A one-dimensional cluster ABC with contact forces

The real line holds one particle A of mass 1, one particle B of mass 2 and one particle C of mass 1. H = Σpᵢ²/2mᵢ + Σgᵢⱼδ(xᵢ − xⱼ) over three pairs (ħ = 1), where g(AB) = 1, g(AC) = −2 and g(BC) = −2. Is ABC stable, and where is the bottom E of its spectrum?

Decimal bounds, including those on the margin of stability, are rounded outwards (lower ones down, upper ones up). Percentages come from the printed bounds.

A pair of reduced mass μ has the cusp exp(−κ|x|), with κ = −μg: κ(AB) = −1 × 2/3 = −2/3, κ(AC) = 2 × 1/2 = 1 and κ(BC) = 2 × 2/3 = 4/3. So AC is bound at −½ × 1 × 2 = −1 and BC is bound at −½ × 4/3 × 2 = −4/3.

Hall–Post: the internal kinetic energy is the sum of the pairs' relative ones with weights (mᵢ + mⱼ)/4, and each weight divides that pair's energy. Dropping the AB repulsion leaves E ≥ −1/(1/2) − (4/3)/(3/4) = −34/9 ≥ −3.7778.

Barta: E is at least the least Hψ/ψ of any positive ψ. The product ψ of the three cusps cancels every δ, and decays in each gap at the rate a = Σκ of the pairs spanning it. With vᵢ = −∂ᵢ ln ψ/mᵢ, the three orderings up to reflection have
ordering | a | v | Hψ/ψ = −Σ½mv² | probability
ABC | 1/3, 7/3 | −1/3, −1, 7/3 | −1/18 − 1 − 49/18 = −34/9 | 1/5
ACB | 1/3, 2/3 | −1/3, −1/3, 1/3 | −1/18 − 1/18 − 1/9 = −2/9 | 7/10
BAC | 2/3, 7/3 | −1/3, −5/3, 7/3 | −1/9 − 25/18 − 49/18 = −38/9 | 1/10
The least value, in BAC, proves E ≥ −38/9 ≥ −4.2223. The probabilities go as 1/Πa, and averaging gives E ≤ −4/3 ≤ −1.3333.

The v need not be a gradient. Squaring ∂ᵢ + mᵢvᵢ proves E ≥ −max Σ½mv² whenever the separation speeds of two neighbours, before and after their exchange, add up to at least −2g: −2 for AB, 4 for AC and 4 for BC. The optimum rounds to this, with v reversed and negated in mirror images.
ordering | v | Σ½mv²
ABC | −0.13, −0.81, 1.75 | 2.1958
ACB | −1.5, −0.46, 0.98 | 2.1912
BAC | −0.08, −1.4, 1.56 | 2.2032
In ABC, for instance, AB has −0.68 − 1.32 = −2 with BAC and BC has 2.56 + 1.44 = 4 with ACB. Hence E ≥ −2.2032.

For an upper bound, let the rate in a gap depend freely on the two groups that it separates: a = 0.82 for A–BC, 1.2 for B–AC and 2 for C–AB.
ordering | probability | v | Σ½mv² | contacts Σga
ABC | 0.2985 | −0.82, −0.59, 2 | 2.684 | 0.82 − 4 = −3.18
ACB | 0.4975 | −0.82, −0.38, 0.6 | 0.7684 | −1.64 − 2.4 = −4.04
BAC | 0.2040 | −0.6, −0.8, 2 | 2.680 | 1.2 − 4 = −2.8
The unrounded entries give E ≤ −1.8001, and sums of 3, 8 and 24 such functions give −1.8552, −1.8938 and −1.9017 (0.42 s).

Against E ≤ −1.9017, relative gaps are 99% for Hall–Post, 122% for Barta and 16% for the unrounded v, whose bound is −2.1967 (6 ms). Dropping the AB repulsion lowers that to −2.565. Uncertified, the optimum's multipliers (and the trial state) give probability 0.324 (0.448) to ACB, 0.363 (0.329) to ABC and 0.313 (0.223) to BAC, while ⟨δ⟩ is 0.10 (0.42) for AB, 0.97 (0.86) for AC and 1.27 (1.24) for BC.

Thresholds are −4/3 for A + BC, −1 for B + AC and 0 for C + AB. So ABC is stable, by at least 0.5683 and at most 0.8634, against A + BC.